The minimal polynomial of five Pauli strings on four qubits

Each site has a spin ½ with Pauli matrices X, Y, Z, and a string is a product of these. Without writing a matrix, find the lowest eigenvalue E₀ of
  (a) H = Z₃ − 3X₁Z₄ − Z₂X₃ − 3Y₂X₃ − 3X₂X₄
  (b) H = 3Z₃ − 3X₁Z₄ + 3Z₂X₃ − 4Y₂X₃ − X₂X₄

Bounds are rounded outwards (lower ones down, upper ones up). Percentages come from the rounded numbers as printed, and are rounded up.

(a) In H², only commuting pairs leave cross terms:
  2(Z₃)(−3X₁Z₄) = −6X₁Z₃Z₄
  2(Z₃)(−3X₂X₄) = −6X₂Z₃X₄
  2(−3X₁Z₄)(−Z₂X₃) = 6X₁Z₂X₃Z₄
  2(−3X₁Z₄)(−3Y₂X₃) = 18X₁Y₂X₃Z₄
Multiplying on,
  H² = 29 − 6X₁Z₃Z₄ − 6X₂Z₃X₄ + 6X₁Z₂X₃Z₄ + 18X₁Y₂X₃Z₄
  H³ = 65Z₃ − 153X₁Z₄ − 47Z₂X₃ − 141Y₂X₃ − 93X₂X₄ + 6Y₂Y₃X₄ − 18Z₂Y₃X₄ + 18X₁Y₂X₃Y₄ − 54X₁Z₂X₃Y₄
  H⁴ = 1273 − 348X₁Z₃Z₄ − 348X₂Z₃X₄ + 348X₁Z₂X₃Z₄ + 1044X₁Y₂X₃Z₄

Try H⁴ = a + bH + cH² + dH³. Four of the coefficients require
  X₁Z₃Z₄: −6c = −348
  Y₂Y₃X₄: 6d = 0
  constant: a + 29c = 1273
  Z₃: b + 65d = 0
The only solution is a = −409, b = 0, c = 58, d = 0, and it fits every string. No lower degree works, so the eigenvalues are exactly the roots of x⁴ − 58x² + 409. The largest x² is 29 + 12√3 ≈ 49.7846, so E₀ = −√(29 + 12√3).

For comparison, take these blocks side by side (unnormalized, with Z = 1 on ↑):
  7|↑↑↑⟩ − i|↑↑↓⟩ + 4i|↑↓↑⟩ + 3|↑↓↓⟩ + 6|↓↑↑⟩ + 3i|↓↑↓⟩ + 5i|↓↓↑⟩ on sites 1, 2 and 4, with ⟨Y₂⟩ = 122/145, ⟨Z₂⟩ = 9/29, ⟨X₁Z₄⟩ = 26/29, ⟨X₂X₄⟩ = 64/145
  2|↑⟩ + 3|↓⟩ on site 3, with ⟨X₃⟩ = 12/13, ⟨Z₃⟩ = −5/13
A term's mean is the product of its parts' means in the blocks. This gives ⟨H⟩ = −5/13 − 3·(26/29) − (9/29)·(12/13) − 3·(122/145)·(12/13) − 3·(64/145) ≤ −7.0148. So −7.0559 ≤ E₀ ≤ −7.0558, and that state misses at most 0.59% of E₀.

(b) The cross terms are
  2(3Z₃)(−3X₁Z₄) = −18X₁Z₃Z₄
  2(3Z₃)(−X₂X₄) = −6X₂Z₃X₄
  2(−3X₁Z₄)(3Z₂X₃) = −18X₁Z₂X₃Z₄
  2(−3X₁Z₄)(−4Y₂X₃) = 24X₁Y₂X₃Z₄
Multiplying on,
  H² = 44 − 18X₁Z₃Z₄ − 6X₂Z₃X₄ − 18X₁Z₂X₃Z₄ + 24X₁Y₂X₃Z₄
  H³ = 192Z₃ − 336X₁Z₄ + 186Z₂X₃ − 248Y₂X₃ − 62X₂X₄ − 18Y₂Y₃X₄ − 24Z₂Y₃X₄ − 18X₁Y₂X₃Y₄ − 24X₁Z₂X₃Y₄
  H⁴ = 3196 − 1584X₁Z₃Z₄ − 528X₂Z₃X₄ − 1584X₁Z₂X₃Z₄ + 2112X₁Y₂X₃Z₄

Try H⁴ = a + bH + cH² + dH³. Four of the coefficients require
  X₁Z₃Z₄: −18c = −1584
  Y₂Y₃X₄: −18d = 0
  constant: a + 44c = 3196
  Z₃: 3b + 192d = 0
The only solution is a = −676, b = 0, c = 88, d = 0, which fits every string and gives x⁴ − 88x² + 676 = (x² − 6x − 26)(x² + 6x − 26). The factor x² + 6x − 26 first vanishes at −3 − √35 ≈ −8.92 and x² − 6x − 26 first vanishes at 3 − √35 ≈ −2.92. The lowest root is −3 − √35 ≈ −8.9161.

Dividing out that root leaves q(x) = x³ + (−3 − √35)x² + (−44 + 6√35)x − 78 + 26√35, with q(E₀) = −840 − 72√35, and the projector on the lowest level is
  q(H)/q(E₀) = (1/4)[1 + (−1/26 − 15√35/182)Z₃ + (25/26 + 3√35/910)X₁Z₄ − (3√35/35)Z₂X₃ + (4√35/35)Y₂X₃ + (√35/35)X₂X₄ − (3√35/35)X₁Z₃Z₄ − (√35/35)X₂Z₃X₄ − (3√35/35)X₁Z₂X₃Z₄ + (4√35/35)X₁Y₂X₃Z₄ + (3/26 − 9√35/910)Y₂Y₃X₄ + (2/13 − 6√35/455)Z₂Y₃X₄ + (3/26 − 9√35/910)X₁Y₂X₃Y₄ + (2/13 − 6√35/455)X₁Z₂X₃Y₄].
Its trace is 16·(1/4) = 4, the number of ground states, and each coefficient in the bracket is that string's mean over them. As a check, ⟨H⟩ = 3·(−1/26 − 15√35/182) − 3·(25/26 + 3√35/910) + 3·(−3√35/35) − 4·(4√35/35) − √35/35 = −3 − √35.